Ground-state bootstrap of three coupled Kerr oscillators with two-photon driving

Bosonic modes a, b and c have, with no cut-off on the number of quanta,
  H = a†²a² − 3a†a − 0.5(a†² + a²) + b†²b² − 3b†b − 0.5(b†² + b²) + c†²c² − 3c†c − 0.5(c†² + c²) + 0.5a†b†ab + 0.5b†c†bc.
Bound its lowest eigenvalue E₀ on both sides.

Bounds, including derived ones, are rounded outwards (lower ones down, upper ones up). Widths and growth factors come from the printed numbers.

Means are taken in a ground state, averaged over c → −c, b → −b, a → −a, (a, c) → (c, a) and complex conjugation, so they are real. The equations of motion are
  [a, H] = 2a†a² + 0.5b†ab − a† − 3a
  [b, H] = 0.5a†ab + 2b†b² + 0.5c†bc − b† − 3b
  [c, H] = 0.5b†bc + 2c†c² − c† − 3c
Stationarity, ⟨[O, H]⟩ = 0, gives
  O = a²: 4⟨a†a³⟩ + ⟨b†a²b⟩ − 4⟨a²⟩ − 2⟨a†a⟩ − 1 = 0
  O = b²: ⟨a†ab²⟩ + 4⟨b†b³⟩ + ⟨c†b²c⟩ − 4⟨b²⟩ − 2⟨b†b⟩ − 1 = 0
  O = c²: ⟨b†bc²⟩ + 4⟨c†c³⟩ − 4⟨c²⟩ − 2⟨c†c⟩ − 1 = 0
No operator lowers the ground energy, so ⟨O†[H, O]⟩ ≥ 0:
  O = a: −2⟨a†²a²⟩ − 0.5⟨a†b†ab⟩ + ⟨a²⟩ + 3⟨a†a⟩ ≥ 0
  O = a†: 2⟨a†²a²⟩ + 0.5⟨a†b†ab⟩ − ⟨a²⟩ + ⟨a†a⟩ + 0.5⟨b†b⟩ − 3 ≥ 0
  O = b: −0.5⟨a†b†ab⟩ − 2⟨b†²b²⟩ − 0.5⟨b†c†bc⟩ + ⟨b²⟩ + 3⟨b†b⟩ ≥ 0
  O = b†: 0.5⟨a†b†ab⟩ + 2⟨b†²b²⟩ + 0.5⟨b†c†bc⟩ + 0.5⟨a†a⟩ − ⟨b²⟩ + ⟨b†b⟩ + 0.5⟨c†c⟩ − 3 ≥ 0
  O = a†a: 2⟨a²⟩ ≥ 0
  O = a†b: 1.5⟨a†²b†a²b⟩ − 1.5⟨a†b†²ab²⟩ − 0.5⟨a†b†c†abc⟩ − ⟨b†a²b⟩ + ⟨a†ab²⟩ + 3⟨a†b†ab⟩ − 1.5⟨b†²b²⟩ − 0.5⟨b†c†bc⟩ + ⟨b²⟩ ≥ 0

By themselves, squares O†O with O above degree 2 add nothing, since their leading terms can't cancel. They count in the rows that impose both ⟨O†O⟩ ≥ 0 and ⟨O†[H, O]⟩ ≥ 0. The table has the least and greatest ⟨H⟩ that the constraints allow, for all O up to a degree, from exactly checked semidefinite duals. The width between them is relative to 1.62, the best upper bound's gain over the best coherent state, whose energy is about −9.143.

constraints | free moments | lower | upper | width | seconds
squares only | 19 | −11.24 | none | — | 0.08
both, degree 2 | 28 | −11.14 | −3.65 | 4.6 | 0.2
both, degree 3 | 88 | −10.98 | −9.39 | 0.98 | 1
both, degree 4 | 207 | −10.761645 | −10.17 | 0.37 | 15

A trial state with 18 oscillator states a mode gives E₀ ≤ −10.761627. With constraints left out at degree 3, each bound's distance from the opposite end of the best interval, [−10.761645, −10.761627], grows by the factor in brackets:

restriction | lower | upper
O above degree 2 only annihilates | −11.02 (×1.2) | −3.65 (×5.2)
O above degree 2 has at most one creation operator | −10.99 (×1.0) | −4.77 (×4.4)
no O above degree 2 mixes modes | −11.10 (×1.5) | −7.45 (×2.4)
⟨O†[H, O]⟩ ≥ 0 only to degree 2, stationarity kept | −10.98 (×1.0) | −5.24 (×4.0)
⟨O†O⟩ only to degree 2 | −11.07 (×1.4) | −9.10 (×1.2)

With ⟨H⟩ at most the trial state's energy, the constraints bound other means, beside uncertified values.

mean of | certified at degree 3 | an optimum with squares only
a†a | [1.60, 2.16] | 1.96
b†b | [1.00, 1.61] | 1.33
a†²a² | [1.5, 3.0] | 2.35
a†² + a² | [2.01, 2.88] | 2.69
a†b†ab | [1.8, 2.9] | 2.58

The best coherent state, rounded to a = 1.3, b = 1.1 and c = −1.3, gives E₀ ≤ −9.138. On the Fock states |0, 1, 2⟩, |2, 1, 2⟩, |2, 1, 4⟩, |2, 3, 2⟩, |4, 1, 2⟩,
  H = [−6, −0.5√2, 0, 0, 0; −0.5√2, −9, −√3, −0.5√6, −√3; 0, −√3, −4, 0, 0; 0, −0.5√6, 0, −5, 0; 0, −√3, 0, 0, −4],
and the vector (0.16, 1, 0.27, 0.23, 0.27) gives E₀ ≤ −10.34. The ratio ⟨a†²a²⟩/⟨a†a⟩² is in [0.32, 1.18], which doesn't decide between bunching and antibunching.